A quantum dot of 17 unit cubes in three layers

Layer 1:
· · A ·
· B C ·
D E · ·
F G · ·

Layer 2:
· H I J
K L · ·
M N · ·
· O · ·

Layer 3:
· · · ·
P Q · ·
· · · ·
· · · ·

Layers are stacked along z, with x to the right and y up the page. Bound the lowest eigenvalue λ of the continuum −∇² in the union of A to Q, with ψ = 0 on its surface. How is the kinetic energy shared between the directions?

Bounds, including the ranges in percent, are rounded outwards (lower ones down, upper ones up). Gaps and those ranges come from the printed bounds.

Enlarging the dot lowers λ, so the enclosing 4×4×3 box gives λ ≥ π²(1/16 + 1/16 + 1/9) ≥ 2.330. The ball of the same volume 17, with a radius just under 1.5951, lies lower too (Faber–Krahn), so λ ≥ π²/1.5951² ≥ 3.879. Along a wall-to-wall chord of length ℓ, the kinetic energy is at least π²/ℓ² per unit probability. Summed over the axis-parallel chords through a point, 1/ℓ² is 1/16 + 1/9 + 1/4 = 61/144 in L; 1/9 + 1/9 + 1/4 = 17/36 in B; 1/16 + 1/4 + 1/4 = 9/16 in N; 1/9 + 1/4 + 1/4 = 11/18 in E and G; 1/4 + 1/4 + 1/4 = 3/4 in D, K and M; 1/16 + 1/9 + 1 = 169/144 in H; and no less in A, C, F, I, J, O, P and Q. So λ ≥ 61π²/144 ≥ 4.180.

A plane section, which costs at least its own lowest level (certified separately), can replace two of the chords. Each cube then pays for its section and for the chord normal to it.

normal | sections and their lower bounds | a cheapest cube | λ ≥
x | BEGHLNOQ 3.35; DFKMP 8.12; ACI 9.58; J 19.73 | H: 3.35 + π²/9 | 4.44
y | BCKLPQ 4.66; DEMN 4.93; AHIJ 8.10; FGO 9.58 | L: 4.66 + π²/16 | 5.27
z | HIJKLMNO 4.46; ABCDEFG 4.66; PQ 12.33 | L: 4.46 + π²/9 | 5.55

The inscribed 1×3×2 box BEGLNO gives λ ≤ 49π²/36 ≤ 13.44. A better trial state mixes the normalized ground states of four boxes, each extended by zero: u₁ on BEGLNO (1×3×2, level 13.44), u₂ on DEFG (2×2×1, level 14.81), u₃ on DEMN (2×1×2, level 14.81) and u₄ on KLMN (2×2×1, level 14.81). Where they overlap, (∫uᵢuⱼ, ∫∇uᵢ·∇uⱼ) is (0.291, 1.77) for u₁u₂ and u₁u₄; (0.429, 2.60) for u₁u₃; (0.360, 2.67) for u₂u₃ and u₃u₄. These are rounded to the safe side, and ψ = 10u₁ + 5u₂ + 7u₃ + 5u₄ has ∫ψ² ≥ 367.66 and ∫|∇ψ|² ≤ 3901.99, so λ ≤ 10.62.

Hersch's method gives each shared face its own number p, and adds p∫ψ² over that face to the energy on one side and −p∫ψ² on the other, which changes nothing in total. Each cube then separates into intervals with these Robin coefficients at their ends (∞ at walls), and λ is at least the lowest cube's level. The table gives each interval's two coefficients and its ground state, with rounded constants and coordinates measured within the cube, and adds up the exact levels, each rounded down.

cube | x ends: ground state | y | z | level ≥
A | (∞, ∞): sin(πx) | (−2.2, ∞): sinh(2.14(1−y)) | (∞, 0): sin(πz/2) | 9.86 − 4.58 + 2.46 = 7.74
B | (∞, 2.8): sin(2.43x) | (−0.6, ∞): sin(1.05(1−y)) | (∞, −0.8): sin(0.759z) | 5.89 + 1.10 + 0.57 = 7.56
C | (−2.8, ∞): sinh(2.78(1−x)) | (∞, 2.2): sin(2.33y) | (∞, ∞): sin(πz) | −7.72 + 5.41 + 9.86 = 7.55
D | (∞, −0.8): sin(0.759x) | (1.9, ∞): sin(2.27(1−y)) | (∞, −0.3): sin(1.35z) | 0.57 + 5.14 + 1.82 = 7.53
E | (0.8, ∞): sin(1.96(1−x)) | (1.1, 0.6): cos(1.20y − 0.74) | (∞, −0.1): sin(1.50z) | 3.83 + 1.44 + 2.26 = 7.53
F | (∞, −0.7): sin(0.921x) | (∞, −1.9): sinh(1.80y) | (∞, ∞): sin(πz) | 0.84 − 3.24 + 9.86 = 7.46
G | (0.7, ∞): sin(1.92(1−x)) | (∞, −1.1): sinh(0.553y) | (∞, 0.9): sin(1.99z) | 3.68 − 0.31 + 3.97 = 7.34
H | (∞, 2.2): sin(2.33x) | (−2.8, ∞): sinh(2.78(1−y)) | (∞, ∞): sin(πz) | 5.41 − 7.72 + 9.86 = 7.55
I | (−2.2, 3.5): sinh(2.19(1−x) + 0.73) | (∞, ∞): sin(πy) | (0, ∞): cos(πz/2) | −4.79 + 9.86 + 2.46 = 7.53
J | (−3.5, ∞): sinh(3.49(1−x)) | (∞, ∞): sin(πy) | (∞, ∞): sin(πz) | −12.21 + 9.86 + 9.86 = 7.51
K | (∞, −0.9): sin(0.542x) | (−0.4, ∞): sin(1.26(1−y)) | (∞, 2.3): sin(2.35z) | 0.29 + 1.59 + 5.50 = 7.38
L | (0.9, ∞): sin(1.99(1−x)) | (−0.1, 2.8): sin(1.10(1−y) + 0.38) | (0.8, 2.2): cos(1.48z − 0.50) | 3.97 + 1.22 + 2.17 = 7.36
M | (∞, −0.6): sin(1.05x) | (∞, 0.4): sin(1.79y) | (0.3, ∞): sin(1.74(1−z)) | 1.10 + 3.20 + 3.03 = 7.33
N | (0.6, ∞): sin(1.88(1−x)) | (1.7, 0.1): sin(1.09y + 0.57) | (0.1, ∞): sin(1.63(1−z)) | 3.53 + 1.19 + 2.66 = 7.38
O | (∞, ∞): sin(πx) | (∞, −1.7): sinh(1.55y) | (−0.9, ∞): sin(0.542(1−z)) | 9.86 − 2.42 + 0.29 = 7.73
P | (∞, 0.1): sin(1.63x) | (∞, ∞): sin(πy) | (−2.3, ∞): sinh(2.25(1−z)) | 2.66 + 9.86 − 5.06 = 7.46
Q | (−0.1, ∞): sin(1.50(1−x)) | (∞, ∞): sin(πy) | (−2.2, ∞): sinh(2.14(1−z)) | 2.26 + 9.86 − 4.58 = 7.54

Hence λ ≥ 7.33, set by M, which beats the planes' 5.55. Subdividing tightens this. Each row below uses the optimal p on its grid for the lower bound, and Rayleigh–Ritz with piecewise triquadratic functions for the upper one. Graded parts grow as 1:3:5 from both ends.

parts per side | numbers p | functions | lower | upper | gap/upper | time
1 | 23 | 46 | 7.45 | 9.15 | 19% | 10 ms
2 equal | 296 | 684 | 7.99 | 8.92 | 10% | 50 ms
4 equal | 2816 | 7000 | 8.37 | 8.83 | 5.2% | 0.6 s
4 graded | 2816 | 7000 | 8.48 | 8.79 | 3.5% | 0.5 s
6 graded | 10008 | 25476 | 8.61 | 8.78 | 1.9% | 7.0 s

Let T be the ground state's kinetic energy along one axis. Multiplying that term by t is the same as dividing lengths along the axis by √t, and the new level is at most 8.78 + (t − 1)T.

axis | t | lower | upper | hence
x | 0.64 | 7.14 | 7.39 | T ≤ 4.56
x | 1.44 | 9.87 | 10.23 | T ≥ 2.47
y | 0.64 | 7.60 | 7.87 | T ≤ 3.28
y | 1.44 | 9.34 | 9.69 | T ≥ 1.27
z | 0.64 | 7.36 | 7.64 | T ≤ 3.95
z | 1.44 | 9.70 | 10.05 | T ≥ 2.09

With 8.61 ≤ λ ≤ 8.78, T is 28% to 53% of λ along x (the best trial state has 40.1%), 14% to 39% of λ along y (the best trial state has 25.7%) and 23% to 46% of λ along z (the best trial state has 34.2%).